Free energy of the Ising antiferromagnet on the Shastry–Sutherland lattice with two types of bond

The infinite Shastry–Sutherland lattice has sites A, B, C and D in each cell (x,y). With a bare letter meaning cell 0, the bonds of type 1 are the translates of A–B, A–B(−1,0), A–C, A–C(0,−1), B–D, B–D(0,−1), C–D and C–D(−1,0); those of type 2 are the translates of A–D(−1,−1) and B–C. Each site has a spin + or −, and δᵢⱼ is 1 for equal spins and 0 otherwise. The Boltzmann weight has a factor (3/5)^δᵢⱼ for each bond of type 1 and (1/6)^δᵢⱼ for each bond of type 2. Up to a shift of the energy's zero, that is H = −ΣJσᵢσⱼ with βJ₁ = −0.255 and βJ₂ = −0.896. Z sums these weights on a box of N sites with free boundaries. Bound p = lim (ln Z)/N, which is −βf per site.

Bounds are rounded outwards (lower ones down, upper ones up). Gaps and percentages come from the printed numbers.

Label sublattices by y mod 2, and give the states +, − independent probabilities (2/3, 1/3) on A₀ and B₁; (1/3, 2/3) on A₁ and B₀; (3/5, 2/5) on C₀ and D₀; (2/5, 3/5) on C₁ and D₁. By Gibbs–Bogoliubov, p is at least any state's entropy plus its mean log weight, here 0.6548 + 0.9822 ln(3/5) + (7/30) ln(1/6), so p ≥ −0.2651.

Order the sites by y, then x, then letter, and write the weight as a product of one factor W per site, which depends on that site and on a few earlier ones, its shield. Summing over the last site turns its W into a number R(shield), and so on backwards, so each site multiplies Z by between min R and max R. Moving a positive factor from some sites in one W to their translates in another leaves p unchanged, and can make R more even. Each site is numbered 0, and its shield 1, 2, … is the first k of its list, but always includes those before the semicolon, with which it interacts.
A: B(−1,0), C(0,−1), D(−1,−1); D(−1,0), D(0,−1), C(1,−1), D(1,−1), D(−2,0), C(2,−1), C(−1,0)
B: A, D(0,−1); D(−1,0), C(1,−1), D(1,−1), C(2,−1), D(−2,0), D(2,−1), C(−1,0), C(3,−1)
C: B, A, D(−1,0); D(1,−1), D(0,−1), D(−2,0), C(1,−1), C(−1,0), C(2,−1), D(2,−1)
D: C, B; D(1,−1), D(−1,0), D(0,−1), C(1,−1), C(2,−1), D(2,−1), D(−2,0), C(−1,0)
Shield states are listed up to reversing all spins.

With nothing moved, only the sites that interact with site 0 matter.
A: W = (3/5)^(δ₀₁ + δ₀₂) · (1/6)^δ₀₃, so R(+++) = 3/50 + 1 = 53/50, R(++−) = 9/25 + 1/6 = 79/150, R(+−+) = R(+−−) = 1/10 + 3/5 = 7/10.
B: W = (3/5)^(δ₀₁ + δ₀₂), so R(++) = 9/25 + 1 = 34/25, R(+−) = 2×3/5 = 6/5.
C: W = (3/5)^(δ₀₂ + δ₀₃) · (1/6)^δ₀₁, so R(+++) = 3/50 + 1 = 53/50, R(++−) = R(+−+) = 1/10 + 3/5 = 7/10, R(+−−) = 1/6 + 9/25 = 79/150.
D: W = (3/5)^(δ₀₁ + δ₀₂), so R(++) = 9/25 + 1 = 34/25, R(+−) = 2×3/5 = 6/5.
Hence 79/150 × 6/5 × 79/150 × 6/5 ≤ e^(4p) ≤ 53/50 × 34/25 × 53/50 × 34/25, and −0.230 ≤ p ≤ 0.183.

At k = 2, move factors from 1,3 of A to 0,2 of B; 2,3 of A to 0,3 of C; 1,2 of C to 0,1 of B and 1,2 of D to 0,1 of C.
A: W = (3/5)^(δ₀₁ + δ₀₂) · (1/6)^δ₀₃ · (7/10)^(δ₁₃ + δ₂₃), so R(+++) = 0.0294 + 0.4900 = 0.5194, R(++−) = 0.3600 + 0.1667 = 0.5267, R(+−+) = R(+−−) = 0.0700 + 0.4200 = 0.4900.
B: W = (3/5)^(δ₀₁ + δ₀₂) · (10/7)^(δ₀₁ + δ₀₂), so R(++) = 36/49 + 1 = 85/49, R(+−) = 2×6/7 = 12/7.
C: W = (3/5)^(δ₀₂ + δ₀₃) · (1/6)^δ₀₁ · (10/7)^(δ₀₃ − δ₁₂) · (17/15)^δ₀₁, so R(+++) = 0.0680 + 0.7000 = 0.7680, R(++−) = 0.0793 + 0.6000 = 0.6793, R(+−+) = 0.1619 + 0.6000 = 0.7619, R(+−−) = 0.1889 + 0.5143 = 0.7032.
D: W = (3/5)^(δ₀₁ + δ₀₂) · (15/17)^δ₁₂, and R = 27/85 + 15/17 = 6/5 always.
Hence, rounding outwards, 0.4900 × 12/7 × 0.6793 × 6/5 ≤ e^(4p) ≤ 0.5267 × 85/49 × 0.7680 × 6/5, and −0.095 ≤ p ≤ −0.042.

At k = 3, move factors from 1,3 of A to 0,2 of B; 2,3 of A to 0,3 of C; 1,2 of C to 0,1 of B; 1,3 of C to 0,3 of B; 1,2 of D to 0,1 of C and 2,3 of C to 1,3 of B.
A: W = (3/5)^(δ₀₁ + δ₀₂) · (1/6)^δ₀₃ · (12/17)^(δ₁₃ + δ₂₃), so R(+++) = 0.0299 + 0.4983 = 0.5282, R(++−) = 0.3600 + 0.1667 = 0.5267, R(+−+) = R(+−−) = 0.0706 + 0.4235 = 0.4941.
B: W = (3/5)^(δ₀₁ + δ₀₂) · (17/12)^(δ₀₁ + δ₀₂) · (10/9)^δ₀₃ · (51/50)^δ₁₃, so R(+++) = 0.819 + 1.020 = 1.839, R(++−) = 0.723 + 1.111 = 1.834, R(+−+) = 0.963 + 0.867 = 1.830, R(+−−) = 0.850 + 0.944 = 1.794.
C: W = (3/5)^(δ₀₂ + δ₀₃) · (1/6)^δ₀₁ · (17/12)^(δ₀₃ − δ₁₂) · (9/10)^δ₁₃ · (17/15)^δ₀₁ · (50/51)^δ₂₃, so R(+++) = 0.0600 + 0.6228 = 0.6828, R(++−) = 0.0800 + 0.6000 = 0.6800, R(+−+) = 0.1445 + 0.5400 = 0.6845, R(+−−) = 0.1852 + 0.5000 = 0.6852.
D: W = (3/5)^(δ₀₁ + δ₀₂) · (15/17)^δ₁₂, and R = 27/85 + 15/17 = 6/5 always.
Hence, rounding outwards, 0.4941 × 1.794 × 0.6800 × 6/5 ≤ e^(4p) ≤ 0.5282 × 1.839 × 0.6852 × 6/5, and −0.081 ≤ p ≤ −0.056.

At k = 6, move factors from 1,2 of A to 0,4 of B; 1,3 of A to 0,2 of B; 2,3 of A to 0,3 of C; 1,3 of B to 0,4 of A; 2,3 of C to 0,4 of A; 1,2 of C to 0,1 of B; 1,3 of C to 0,3 of B and 1,2 of D to 0,1 of C.
A: W = (3/5)^(δ₀₁ + δ₀₂) · (1/6)^δ₀₃ · (15/16)^δ₁₂ · (31/44)^(δ₁₃ + δ₂₃) · (48/49)^δ₀₄ · (45/44)^δ₀₄. The 32 sums run from R(+−++++) = 0.070585 + 0.422727 ≈ 0.49331 to R(++−+++) = 0.33813 + 0.15625 = 0.49438.
B: W = (3/5)^(δ₀₁ + δ₀₂) · (16/15)^δ₀₄ · (44/31)^δ₀₂ · (49/48)^δ₁₃ · (31/22)^δ₀₁ · (10/9)^δ₀₃. The 32 sums run from R(+−−+++) = 0.90182 + 0.94624 ≈ 1.8481 to R(+++−++) = 0.8167 + 1.0889 = 1.9056.
C: W = (3/5)^(δ₀₂ + δ₀₃) · (1/6)^δ₀₁ · (44/31)^δ₀₃ · (44/45)^δ₂₃ · (22/31)^δ₁₂ · (9/10)^δ₁₃ · (17/15)^δ₀₁. The 32 sums run from R(+−−+++) = 0.18469 + 0.49961 = 0.68430 to R(++−+++) = 0.08043 + 0.60437 = 0.68480.
D: W = (3/5)^(δ₀₁ + δ₀₂) · (15/17)^δ₁₂, and R = 27/85 + 15/17 = 6/5 always.
Hence, rounding outwards, 0.49331 × 1.8480 × 0.68430 × 6/5 ≤ e^(4p) ≤ 0.49438 × 1.9056 × 0.68481 × 6/5, and −0.0724 ≤ p ≤ −0.0639.

Next, arbitrary moved factors are optimized for each side separately, the lower one by a local search. The upper bound is then the Markov entropy decomposition, which replaces the entropy per site by that of a site given its shield. Gaps are relative to Δ = p + 0.2656, the gain over uniformly random states, which is 0.198 at the midpoint of the best bounds.
k | shield states | p ≥ | p ≤ | gap/Δ | time
2 | 12 | −0.086 | −0.049 | 19% | 0.06 s
3 | 16 | −0.077 | −0.057 | 10% | 0.07 s
4 | 32 | −0.0700 | −0.0651 | 2.5% | 0.07 s
5 | 64 | −0.0682 | −0.0664 | 0.91% | 0.09 s
6 | 128 | −0.0678 | −0.0667 | 0.56% | 0.1 s
7 | 256 | −0.06739 | −0.06709 | 0.15% | 0.2 s
8 | 512 | −0.06734 | −0.06714 | 0.10% | 0.3 s
9 | 1,024 | −0.067255 | −0.067222 | 0.017% | 0.9 s
10 | 2,048 | −0.067246 | −0.067231 | 0.0076% | 4 s

The Bethe approximation, −0.0226, lies 23% of Δ above the best upper bound. At k = 8, the upper bound is 0.183 with nothing moved, no better with one-site factors, −0.06704 with pairs, no better with triples and −0.06714 with four-site factors, as with all factors.

The local distribution that attains the k = 10 upper bound has, uncertified, ⟨δᵢⱼ⟩ = 0.458 on type 1 and ⟨δᵢⱼ⟩ = 0.176 on type 2, against 0.491 and 0.467 in the product state. With the weight (1/6)^(δᵢⱼ) changed to w^(δᵢⱼ), w = 25/153 gives p ≤ −0.068964 and w = 17/100 gives p ≤ −0.065470. As p is convex in ln w, with slope (1/2)⟨δᵢⱼ⟩ on type 2, chords to p ≥ −0.067246 prove 0.1735 ≤ ⟨δᵢⱼ⟩ ≤ 0.1794, averaged over bonds of type 2.